The best shape of cluster for the ionic Hubbard model on the decorated triangular lattice at n = 1

Spin-½ electrons move on an infinite two-dimensional lattice with sites A, B, C and D in each cell. Each cell's bonds, with the far end's cell offset in brackets, are A–B, A–C, A–D, B–A(1,0), C–A(0,1), D–A(1,1). Coordination numbers are 6 for A, and 2 for B, C and D.

  H = −Σ_bonds t T_ij + Σ_sites [(U/2) q_i² + ε q_i],

with T_ij = Σ_σ (c†_iσ c_jσ + h.c.) and q_i = n_i − 1. Here t = 1 and U = 12; ε = −2 on A; ε = 2 on B, C and D. There is n = 1 electron per site, and e is the ground-state energy per site.

Which of these clusters of five sites gives the highest lower bound on e? Sites are named by position, so B10 is site B of cell (1,0).
  (a) A00 B00 D00 A10 A11
  (b) A00 B00 C00 D00 A11
  (c) A00 B00 D00 A10 C10
  (d) B00 A10 B10 C10 D10

Bounds are rounded outwards (lower ones down, upper ones up). Gaps come from the printed numbers.

Averaging a ground state over the lattice's symmetries keeps its energy and gives equivalent terms equal means. The equivalent sites are B ~ C ~ D. So if a cluster operator h has the same total coefficient, for each type of term, as one cell of H − μ Σ q_i, then 4e = ⟨h⟩, which is at least the lowest level λ of h over all sectors of particle number and Sᶻ. Each bound has its own best μ, and a cluster's means refer to a mixture of the lowest states of h with the right density. A cell has six bonds, so with the sites numbered as listed, equal weights are:
cluster | bonds | shape | weight of a bond | of a site (A, B)
(a) | 12 13 24 35 | path | 3/2 | 1/3, 3/2
(b) | 12 13 14 45 | tree | 3/2 | 1/2, 1
(c) | 12 13 24 45 | path | 3/2 | 1/2, 1
(d) | 12 23 24 25 | star | 3/2 | 1, 3/4

Upper bounds come from trial states. Uncorrelated sites, filled at random so as to minimize just the on-site terms, have energy 0. A Hartree–Fock state (local spins up to 0.48, a net spin of 0.25 per site) gives e ≤ −0.2691. Separate strips holding 8/9 of the bonds, in matrix-product states of bond dimension 120, give e ≤ −0.2768. A gap is the distance from a lower bound to −0.2768, relative to the energy 0.2768 gained over the uncorrelated sites.

Each bound is at its best μ. N lists the particle numbers in one optimal mixture, with uncertified probabilities.
cluster | equal weights | optimized weights | gap | N | seconds
(a) | −0.5814 | −0.5508 | 99% | 5 (0.85), 6 (0.15) | <0.1
(b) | −0.6524 | −0.5267 | 90% | 5 (0.92), 6 (0.08) | 0.1
(c) | −0.6711 | −0.5687 | 105% | 5 (0.94), 6 (0.06) | <0.1
(d) | −0.5232 | −0.5232 | 89% | 4 (0.02), 5 (0.98) | <0.1

Cluster (d) is best either way. Reweighting helps (b) most, by 0.1257.

The weights of (c), at μ = 2.13, round to
  h = −4.88(T_12 + T_24)/2 − 1.12(T_13 + T_45)/2 + 6(q_1² + q_4²)/2 + 16.3 q_2² + 1.7(q_3² + q_5²)/2 − 4.13(q_1 + q_4)/2 + 0.74 q_2 − 1.13(q_3 + q_5)/2.
With 0, 1, 2, … electrons the lowest levels are about 28.52, 11.93, 5.32, 0.81, −0.90, −2.275, −2.272, −1.90, −1.01, 1.73, 19.48. The proved minimum gives e ≥ −2.2750/4 ≥ −0.5688. A separate certificate, not shown, has less rounded coefficients, and its own minimum over all particle numbers gives −0.5687.

The weights of (b), at μ = 1.39, round to
  h = −1.89(T_12 + T_13)/2 − 2.53 T_14 − 1.58 T_45 + 5.79 q_1² + 0.21 q_5² + 2.47(q_2² + q_3²)/2 + 15.53 q_4² − 2.93 q_1 − 0.46 q_5 − 0.67(q_2 + q_3)/2 + 2.5 q_4.
The levels are about 25.56, 11.19, 2.15, 0.32, −1.17, −2.107, −2.105, −1.36, −0.39, 3.87, 22.44. The proved minimum gives e ≥ −2.1069/4 ≥ −0.5268. A separate certificate with less rounded coefficients gives −0.5267.

For (d) the weights, at μ = −2.8, round to
  h = −6(T_12 + T_23 + T_24 + T_25)/4 + 6 q_2² + 18(q_1² + q_3² + q_4² + q_5²)/4 + 0.8 q_2 + 14.4(q_1 + q_3 + q_4 + q_5)/4.
The levels are about 8.80, 2.06, −0.88, −1.45, −2.095, −2.092, 3.76, 11.56, 19.31, 28.68, 39.20. The proved minimum gives e ≥ −2.0949/4 ≥ −0.5238. A separate certificate with less rounded coefficients gives −0.5232.

The gap 0.2464 of (d) splits among the terms of H by the difference of their uncertified means:
term | coefficient per site | mean in the bound | in the best trial state | part of the gap
T_ij | −1.5 | 0.6366 | 0.3516 | 0.428
q_i² on A | 1.5 | 0.1684 | 0.0977 | −0.106
q_i² on B, C and D | 4.5 | 0.0549 | 0.0350 | −0.090
q_i on A | −0.5 | 0.0679 | 0.0535 | 0.007
q_i on B, C and D | 1.5 | −0.0226 | −0.0178 | 0.007

Two shapes can share H, each adding its own λ. Pairing (d) with (a) gives −0.5047, with (b) −0.5103 and with (c) −0.5155.

Result: −0.5047 ≤ e ≤ −0.2768, a gap of 82%. The lower bound comes from pairing (d) with (a), by a separate certificate that is not shown. The best mean-field energy found, −0.2691, is too high by 0.0077 to 0.2356.

With U tripled, the optimized bounds become (a) −0.1797, (b) −0.1618, (c) −0.1836 and (d) −0.1774, so now (b) is best.